# What squares of pair operators can't prove: 6 electrons in 5 orbitals of the acetaldehyde enolate with its H4–C1–C2–O dihedral at 160°

The acetaldehyde enolate (C₂H₃O⁻, SMILES C=C[O-], with its heavy atoms numbered from the left), turned about its C1–C2 bond so that the dihedral H4–C1–C2–O is 160° (from 180°). Bond lengths in Å: C1–C2 1.35; C2–O 1.26. We keep 6 electrons in 5 localized RHF/6-31G* orbitals, and freeze the other 18. Filled in the mean field: 1 = σ(C1–C2), 2 = π(C2–O), 3 = π(C1–C2). Empty: 4 = π*(C1–C2–O), 5 = σ*(C1–C2).

H = Σ h_pq E_pq + ½ Σ (pq|rs) (E_pq E_rs − δ_qr E_ps), where E_pq = a†_p↑ a_q↑ + a†_p↓ a_q↓. It is defined by these rounded integrals, in units of 10 millihartree, with h_pq = h_qp and (pq|rs) = (qp|rs) = (rs|pq). Any others are zero.
h11 = −295, h22 = −200, h33 = −205, h44 = −187, h55 = −167, h13 = −1, h15 = 5, h23 = −12, h24 = 10, h25 = −1, h34 = 10
(11|11) = 77, (11|22) = 32, (11|33) = 51, (11|44) = 49, (11|55) = 68, (22|22) = 65, (22|33) = 27, (22|44) = 42, (22|55) = 33, (33|33) = 46, (33|44) = 41, (33|55) = 49, (44|44) = 49, (44|55) = 50, (55|55) = 66
(13|13) = 6, (14|14) = 2, (15|15) = 14, (23|23) = 1, (24|24) = 9, (34|34) = 10, (35|35) = 3, (45|45) = 4
(11|15) = −1, (11|23) = 2, (11|24) = −7, (11|34) = −1, (22|15) = −5, (22|24) = 12, (22|34) = −7, (33|15) = 4, (33|24) = −6, (33|34) = 4, (44|15) = −5, (44|23) = 2, (44|24) = −3, (44|34) = −5, (55|15) = −1, (55|23) = 2, (55|24) = −7
(12|13) = 1, (12|14) = −1, (12|35) = −1, (12|45) = 1, (13|14) = −1, (13|25) = −1, (13|35) = 1, (13|45) = 4, (14|25) = 1, (14|35) = 2, (14|45) = −1, (15|23) = −3, (15|24) = 1, (15|34) = 9, (23|24) = −2, (23|34) = −3, (25|45) = −1

Proved bounds are rounded outwards, and gaps and percentages come from the printed numbers. Means, estimates and other approximate numbers below are rounded one at a time, so a list of them can miss its exact total in the last digit, and one that shows as zero may just be small.

A lower bound L on the lowest energy E of 6 electrons is proved by writing H − L as a sum of squares |A|² = A†A, plus terms that vanish for 6 electrons. Suppose that each A is a linear combination of annihilators and products of two annihilators, or is the adjoint of one. These are the D and Q conditions on the two-electron density matrix. How high can L be? It can't exceed the mean of H under any linear rule for taking means that gives 1 the mean 1, those vanishing terms the mean 0, and each such square a nonnegative mean, even if no state has those means. The aim is to build such a rule by hand, with as low an energy as possible, and then to find a square of another type that rules it out.

## How pairs couple

The mean-field determinant Φ = |22200⟩ has the energy −2·295 − 2·200 − 2·205 + 77 + 65 + 46 + 4·32 + 4·51 + 4·27 − 2·6 − 2·1 = −786. Let P_pp = a_p↓ a_p↑ and P_pq = a_q↓ a_p↑ + a_p↓ a_q↑ remove singlet pairs, and let R_pq = (√2 a_q↑ a_p↑, a_q↓ a_p↑ + a_q↑ a_p↓, √2 a_q↓ a_p↓) remove a triplet pair. Write P12 for P_pq with p = 1 and q = 2, and so on. Each of these operators with p ≠ q is √2 times a normalized one.

H moves a normalized pair from the filled orbitals i, j to the empty orbitals a, b with the amplitude (ia|jb) + (ib|ja) for a singlet and (ia|jb) − (ib|ja) for a triplet, except that each doubly occupied orbital brings a factor 1/√2. Where that factor occurs once, we use 0.7, which keeps the numbers rational and just shrinks that excitation by 1%.

| singlet from | to 44 | to 45 | to 55 |
| --- | --- | --- | --- |
| 11 | 2 | 0 | 14 |
| 12 | 0 | 2 | 0 |
| 13 | 0 | 11 | 0 |
| 22 | 9 | 0 | 0 |
| 23 | 0 | 0 | 0 |
| 33 | 10 | 0 | 3 |

| triplet from | to 45 |
| --- | --- |
| 12 | 0 |
| 13 | −7 |
| 23 | 0 |

## A density matrix that no state has

In a real state, each excitation with the amplitude t has to be paid for with a probability t² of being excited. But pair operators can't tell whether several excitations share the same probability. Choose some filled orbitals and as many empty ones, and let Ω be Φ with all the electrons of the first moved into the second. Match the pairs in the first set one-to-one with those in the second, singlets with singlets and triplets with triplets, and let χ be the sum of those pair excitations of Φ, each with the sign that lowers the energy. Then take means with
ρ = (|Φ⟩⟨Φ| + t |χ⟩⟨Φ| + t |Φ⟩⟨χ| + t² |Ω⟩⟨Ω|)/(1 + t²).
With two or more orbitals in each set, this isn't a positive operator. But if A removes two electrons, with the vectors of coefficients x on the chosen filled pairs and y on the chosen empty ones, then |AΦ| ≥ |x|, |AΩ| ≥ |y| and |⟨Aχ|AΦ⟩| ≤ |x||y|. So the mean of |A|² is at least (|x| − t|y|)²/(1 + t²) ≥ 0. The same holds if A adds two, with x and y exchanged, and operators that add or remove one electron don't see χ at all. With v = −⟨χ|H|Φ⟩, which is the sum of the sizes of the matched amplitudes with each triplet counted three times, and Δ for the energy of Ω above Φ, the mean of H lies (2tv − t²Δ)/(1 + t²) below that in Φ. The best t makes this √(Δ²/4 + v²) − Δ/2. Of the choices that empty just one orbital, the table has only the main ones.

| emptied | filled | v for the best matching | Δ | lowering |
| --- | --- | --- | --- | --- |
| 1 | 5 | 14 | 247 | 0.79 |
| 2 | 4 | 9 | 112 | 0.72 |
| 3 | 4 | 10 | 83 | 1.19 |
| 12 | 45 | 14 + 2 + 9 = 25 | 355 | 1.75 |
| 13 | 45 | 14 + 11 + 10 + 3·7 = 56 | 332 | 9.19 |
| 23 | 45 | 9 + 3 = 12 | 308 | 0.47 |

The best choice has Ω = |02022⟩ and
χ = (−P55†P11 − 0.5 P45†P13 − P44†P33 + 0.5 R45†·R13) Φ.
The best t is the unrounded lowering divided by v, so take t = 0.16. The mean of H is then −786 − 9.4208/1.0256 ≤ −795.18, and no proof from these squares can give a higher L.

For comparison, diagonalizing gives E ≈ −790.19, and solving the semidefinite program shows that the best such proof gives L ≈ −796.85 (both computed, not proved). So the true correlation energy is about 4.19, these squares allow 10.85, and ρ accounts for 75% of the difference.

## Looking for a square that it makes negative

The flaw in ρ is that one rare event, Ω, supports many excitations at once. An operator that undoes one electron's excitation can see that, because it meets every pair excitation that this electron is part of. So try squares of A + Σ c B, where A is E_ia, or the spin vector S_ia = ½ a_i† σ a_a with σ the Pauli matrices, and each B is an excitation E_bj or S_bj. Here i and j are among the orbitals that Ω empties, and a and b among those that it fills. Leaving out the factor 1/(1 + t²), the mean of |E_ia|² is 2t², from Ω, that of |E_bj|² is 2, from Φ, and that of E_ia†E_bj is t m, where m = ⟨χ|E_ai E_bj|Φ⟩. Different B have no cross terms. The best coefficients are therefore c = −t m/2, and leave (2 − Σ m²/2) t². For spin vectors, with m = ⟨χ|S_ai·S_bj|Φ⟩, each 2 becomes 1.5.

| A | m | lowest mean, divided by t² |
| --- | --- | --- |
| E15 | −2 with E51, −4 with E43 | −8.00 |
| E34 | −4 with E51, −2 with E43 | −8.00 |

The lowest mean is exactly zero for the other choices of A, which are E14, E35, S14, S15, S34 and S35.

So ρ fails the G condition. Take the square |E15 + 0.16 E51 + 0.32 E43|². Its values in Φ, between Φ and χ, and in Ω are 0.256, −1.6 and 2, so its mean is
(0.256 − 3.2 t + 2 t²)/(1 + t²) ≈ −0.20.
A square can't have a negative mean in any state, so no state, pure or mixed, has the one- and two-electron density matrices of ρ.

## What such squares add to the proof

A square can raise L only if it is negative under every rule that reaches L, and it stays useful in a tight proof only if it is nearly zero in the true ground state. These can pull apart, so beside each of the most negative ones, up to five in all, try the same operators with the coefficients that make it smallest in the ground state. The last column is the rise in the best L when that one square is allowed too (computed, not proved).

| operator to square | mean with ρ | mean in the ground state | rise in L |
| --- | --- | --- | --- |
| E15 + 0.16 E51 + 0.32 E43 | −0.200 | 0.140 | 1.88 |
| E15 + 0.05 E51 + 0.08 E43 | −0.064 | 0.001 | 2.34 |
| E34 + 0.32 E51 + 0.16 E43 | −0.200 | 0.134 | 1.15 |
| E34 + 0.08 E51 + 0.11 E43 | −0.082 | 0.011 | 0.31 |

## Result

It is proved that squares of pair operators alone can't give a bound above −795.18 for this Hamiltonian, which is about 50 millihartree below the computed E. With all the squares in the last table they would give about −793.89, and with every square of a one-electron operator (the full G condition) about −790.32.

# The same method for 6 electrons in 5 orbitals of the acetaldehyde enolate with its H4–C1–C2–O dihedral at 115°

The acetaldehyde enolate (C₂H₃O⁻, SMILES C=C[O-], with its heavy atoms numbered from the left), turned about its C1–C2 bond so that the dihedral H4–C1–C2–O is 115° (from 180°). Bond lengths in Å: C1–C2 1.35; C2–O 1.26. We keep 6 electrons in 5 localized RHF/6-31G* orbitals, and freeze the other 18. Filled in the mean field: 1 = σ(C1–C2), 2 = π(C2–O), 3 = π(C1–C2). Empty: 4 = π*(C1–C2–O), 5 = σ*(C1–C2).

H = Σ h_pq E_pq + ½ Σ (pq|rs) (E_pq E_rs − δ_qr E_ps), where E_pq = a†_p↑ a_q↑ + a†_p↓ a_q↓. It is defined by these rounded integrals, in units of 10 millihartree, with h_pq = h_qp and (pq|rs) = (qp|rs) = (rs|pq). Any others are zero.
h11 = −296, h22 = −201, h33 = −197, h44 = −189, h55 = −167, h12 = 1, h13 = −3, h15 = 3, h23 = −9, h24 = 13, h25 = −1, h34 = 5, h35 = 1, h45 = −1
(11|11) = 77, (11|22) = 33, (11|33) = 49, (11|44) = 48, (11|55) = 68, (22|22) = 61, (22|33) = 26, (22|44) = 46, (22|55) = 34, (33|33) = 48, (33|44) = 36, (33|55) = 48, (44|44) = 51, (44|55) = 48, (55|55) = 66
(12|12) = 1, (13|13) = 5, (14|14) = 3, (15|15) = 14, (23|23) = 1, (24|24) = 11, (25|25) = 1, (34|34) = 6, (35|35) = 3, (45|45) = 3
(11|15) = −1, (11|23) = 2, (11|24) = −9, (11|35) = −1, (22|13) = 1, (22|15) = −6, (22|23) = −1, (22|24) = 11, (22|34) = −7, (33|15) = 6, (33|24) = −5, (33|34) = 6, (33|35) = −1, (44|13) = 1, (44|15) = −7, (44|23) = 2, (44|24) = −3, (44|34) = −6, (55|23) = 2, (55|24) = −8, (55|35) = −1
(12|13) = 1, (12|14) = −1, (12|25) = −1, (12|45) = 1, (13|14) = −1, (13|25) = −1, (13|35) = 2, (13|45) = 3, (14|25) = 1, (14|35) = 2, (14|45) = −2, (15|23) = −2, (15|24) = 2, (15|34) = 7, (23|24) = −3, (23|34) = −1, (25|45) = −1

A lower bound L on the lowest energy E of 6 electrons is proved by writing H − L as a sum of squares |A|² = A†A, plus terms that vanish for 6 electrons. Suppose that each A is a linear combination of annihilators and products of two annihilators, or is the adjoint of one.

## How pairs couple

The mean-field determinant Φ = |22200⟩ has the energy −2·296 − 2·201 − 2·197 + 77 + 61 + 48 + 4·33 + 4·49 + 4·26 − 2·1 − 2·5 − 2·1 = −784.

| singlet from | to 44 | to 45 | to 55 |
| --- | --- | --- | --- |
| 11 | 3 | 0 | 14 |
| 12 | 0 | 3 | 0 |
| 13 | 0 | 9 | 0 |
| 22 | 11 | 0 | 1 |
| 23 | 0 | 0 | 0 |
| 33 | 6 | 0 | 3 |

| triplet from | to 45 |
| --- | --- |
| 12 | −1 |
| 13 | −5 |
| 23 | 0 |

## A density matrix that no state has

Of the choices that empty just one orbital, the table has only the main ones.

| emptied | filled | v for the best matching | Δ | lowering |
| --- | --- | --- | --- | --- |
| 1 | 5 | 14 | 251 | 0.78 |
| 2 | 4 | 11 | 100 | 1.20 |
| 3 | 4 | 6 | 79 | 0.45 |
| 12 | 45 | 14 + 3 + 11 + 3·1 = 31 | 347 | 2.75 |
| 13 | 45 | 14 + 9 + 6 + 3·5 = 44 | 330 | 5.77 |
| 23 | 45 | 11 + 3 = 14 | 290 | 0.67 |

The best choice has Ω = |02022⟩ and
χ = (−P55†P11 − 0.5 P45†P13 − P44†P33 + 0.5 R45†·R13) Φ.
The best t is the unrounded lowering divided by v, so take t = 0.13. The mean of H is then −784 − 5.863/1.0169 ≤ −789.76, and no proof from these squares can give a higher L.

For comparison, diagonalizing gives E ≈ −787.76, and solving the semidefinite program shows that the best such proof gives L ≈ −792.95 (both computed, not proved). So the true correlation energy is about 3.76, these squares allow 8.95, and ρ accounts for 39% of the difference.

## Looking for a square that it makes negative

| A | m | lowest mean, divided by t² |
| --- | --- | --- |
| E15 | −2 with E51, −4 with E43 | −8.00 |
| E34 | −4 with E51, −2 with E43 | −8.00 |

The lowest mean is exactly zero for the other choices of A, which are E14, E35, S14, S15, S34 and S35.

So ρ fails the G condition. Take the square |E15 + 0.13 E51 + 0.26 E43|². Its values in Φ, between Φ and χ, and in Ω are 0.169, −1.3 and 2, so its mean is
(0.169 − 2.6 t + 2 t²)/(1 + t²) ≈ −0.13.
A square can't have a negative mean in any state, so no state, pure or mixed, has the one- and two-electron density matrices of ρ.

## What such squares add to the proof

The last column is the rise in the best L when that one square is allowed too (computed, not proved).

| operator to square | mean with ρ | mean in the ground state | rise in L |
| --- | --- | --- | --- |
| E15 + 0.13 E51 + 0.26 E43 | −0.133 | 0.086 | 1.50 |
| E15 + 0.05 E51 + 0.07 E43 | −0.049 | 0.001 | 1.87 |
| E34 + 0.26 E51 + 0.13 E43 | −0.133 | 0.098 | 0.21 |
| E34 + 0.07 E51 + 0.09 E43 | −0.059 | 0.020 | 0.00 |

## Result

It is proved that squares of pair operators alone can't give a bound above −789.76 for this Hamiltonian, which is about 20 millihartree below the computed E. With all the squares in the last table they would give about −790.77, and with every square of a one-electron operator (the full G condition) about −787.91.

# The same method for 6 electrons in 5 orbitals of the acetaldehyde enolate with its H4–C1–C2–O dihedral at 95°

The acetaldehyde enolate (C₂H₃O⁻, SMILES C=C[O-], with its heavy atoms numbered from the left), turned about its C1–C2 bond so that the dihedral H4–C1–C2–O is 95° (from 180°). Bond lengths in Å: C1–C2 1.35; C2–O 1.26. We keep 6 electrons in 5 localized RHF/6-31G* orbitals, and freeze the other 18. Filled in the mean field: 1 = σ(C1–C2), 2 = π(C2–O), 3 = p(C1). Empty: 4 = π*(C2–O), 5 = σ*(C1–C2).

H = Σ h_pq E_pq + ½ Σ (pq|rs) (E_pq E_rs − δ_qr E_ps), where E_pq = a†_p↑ a_q↑ + a†_p↓ a_q↓. It is defined by these rounded integrals, in units of 10 millihartree, with h_pq = h_qp and (pq|rs) = (qp|rs) = (rs|pq). Any others are zero.
h11 = −296, h22 = −202, h33 = −193, h44 = −190, h55 = −168, h13 = −4, h15 = 1, h23 = −2, h24 = −15, h34 = −1, h35 = 2
(11|11) = 77, (11|22) = 34, (11|33) = 48, (11|44) = 48, (11|55) = 68, (22|22) = 59, (22|33) = 25, (22|44) = 50, (22|55) = 34, (33|33) = 50, (33|44) = 31, (33|55) = 47, (44|44) = 55, (44|55) = 47, (55|55) = 66
(12|12) = 1, (13|13) = 5, (14|14) = 3, (15|15) = 14, (24|24) = 14, (25|25) = 1, (34|34) = 1, (35|35) = 3, (45|45) = 3
(11|15) = −2, (11|23) = 1, (11|24) = 10, (11|35) = −1, (22|13) = 2, (22|15) = −6, (22|24) = −11, (22|34) = 2, (33|15) = 7, (33|24) = 4, (33|34) = −2, (33|35) = −1, (44|13) = 1, (44|15) = −9, (44|24) = 2, (44|34) = 2, (55|23) = 1, (55|24) = 9, (55|35) = −1
(12|14) = 2, (12|25) = −1, (12|45) = −1, (13|24) = −1, (13|35) = 3, (13|45) = −1, (14|25) = −1, (14|45) = −3, (15|24) = −3, (15|34) = −2, (23|24) = 1, (25|45) = 1

A lower bound L on the lowest energy E of 6 electrons is proved by writing H − L as a sum of squares |A|² = A†A, plus terms that vanish for 6 electrons. Suppose that each A is a linear combination of annihilators and products of two annihilators, or is the adjoint of one.

## How pairs couple

The mean-field determinant Φ = |22200⟩ has the energy −2·296 − 2·202 − 2·193 + 77 + 59 + 50 + 4·34 + 4·48 + 4·25 − 2·1 − 2·5 = −780.

| singlet from | to 44 | to 45 | to 55 |
| --- | --- | --- | --- |
| 11 | 3 | 0 | 14 |
| 12 | 0 | −4 | 0 |
| 13 | 0 | −2 | 0 |
| 22 | 14 | 0 | 1 |
| 23 | 0 | 0 | 0 |
| 33 | 1 | 0 | 3 |

| triplet from | to 45 |
| --- | --- |
| 12 | 2 |
| 13 | 2 |
| 23 | 0 |

## A density matrix that no state has

Of the choices that empty just one orbital, the table has only the main ones.

| emptied | filled | v for the best matching | Δ | lowering |
| --- | --- | --- | --- | --- |
| 1 | 5 | 14 | 245 | 0.80 |
| 2 | 4 | 14 | 94 | 2.04 |
| 12 | 45 | 14 + 4 + 14 + 3·2 = 38 | 335 | 4.26 |
| 13 | 45 | 14 + 2 + 1 + 3·2 = 23 | 328 | 1.60 |
| 23 | 45 | 14 + 3 = 17 | 282 | 1.02 |

The best choice has Ω = |00222⟩ and
χ = (−P55†P11 + 0.5 P45†P12 − P44†P22 − 0.5 R45†·R12) Φ.
The best t is the unrounded lowering divided by v, so take t = 0.11. The mean of H is then −780 − 4.3065/1.0121 ≤ −784.25, and no proof from these squares can give a higher L.

For comparison, diagonalizing gives E ≈ −783.34, and solving the semidefinite program shows that the best such proof gives L ≈ −786.03 (both computed, not proved). So the true correlation energy is about 3.34, these squares allow 6.03, and ρ accounts for 34% of the difference.

## Looking for a square that it makes negative

| A | m | lowest mean, divided by t² |
| --- | --- | --- |
| E15 | −2 with E51, 4 with E42 | −8.00 |
| E24 | 4 with E51, −2 with E42 | −8.00 |

The lowest mean is exactly zero for the other choices of A, which are E14, E25, S14, S15, S24 and S25.

So ρ fails the G condition. Take the square |E15 + 0.11 E51 − 0.22 E42|². Its values in Φ, between Φ and χ, and in Ω are 0.121, −1.1 and 2, so its mean is
(0.121 − 2.2 t + 2 t²)/(1 + t²) ≈ −0.096.
A square can't have a negative mean in any state, so no state, pure or mixed, has the one- and two-electron density matrices of ρ.

## What such squares add to the proof

The last column is the rise in the best L when that one square is allowed too (computed, not proved).

| operator to square | mean with ρ | mean in the ground state | rise in L |
| --- | --- | --- | --- |
| E15 + 0.11 E51 − 0.22 E42 | −0.096 | 0.084 | 0.05 |
| E15 + 0.06 E51 − 0.02 E42 | −0.012 | 0.002 | 0.24 |
| E24 − 0.22 E51 + 0.11 E42 | −0.096 | 0.088 | 0.04 |
| E24 − 0.02 E51 + 0.15 E42 | −0.013 | 0.006 | 0.26 |

## Result

It is proved that squares of pair operators alone can't give a bound above −784.25 for this Hamiltonian, which is about 9.1 millihartree below the computed E. With all the squares in the last table they would give about −785.57, and with every square of a one-electron operator (the full G condition) about −783.48.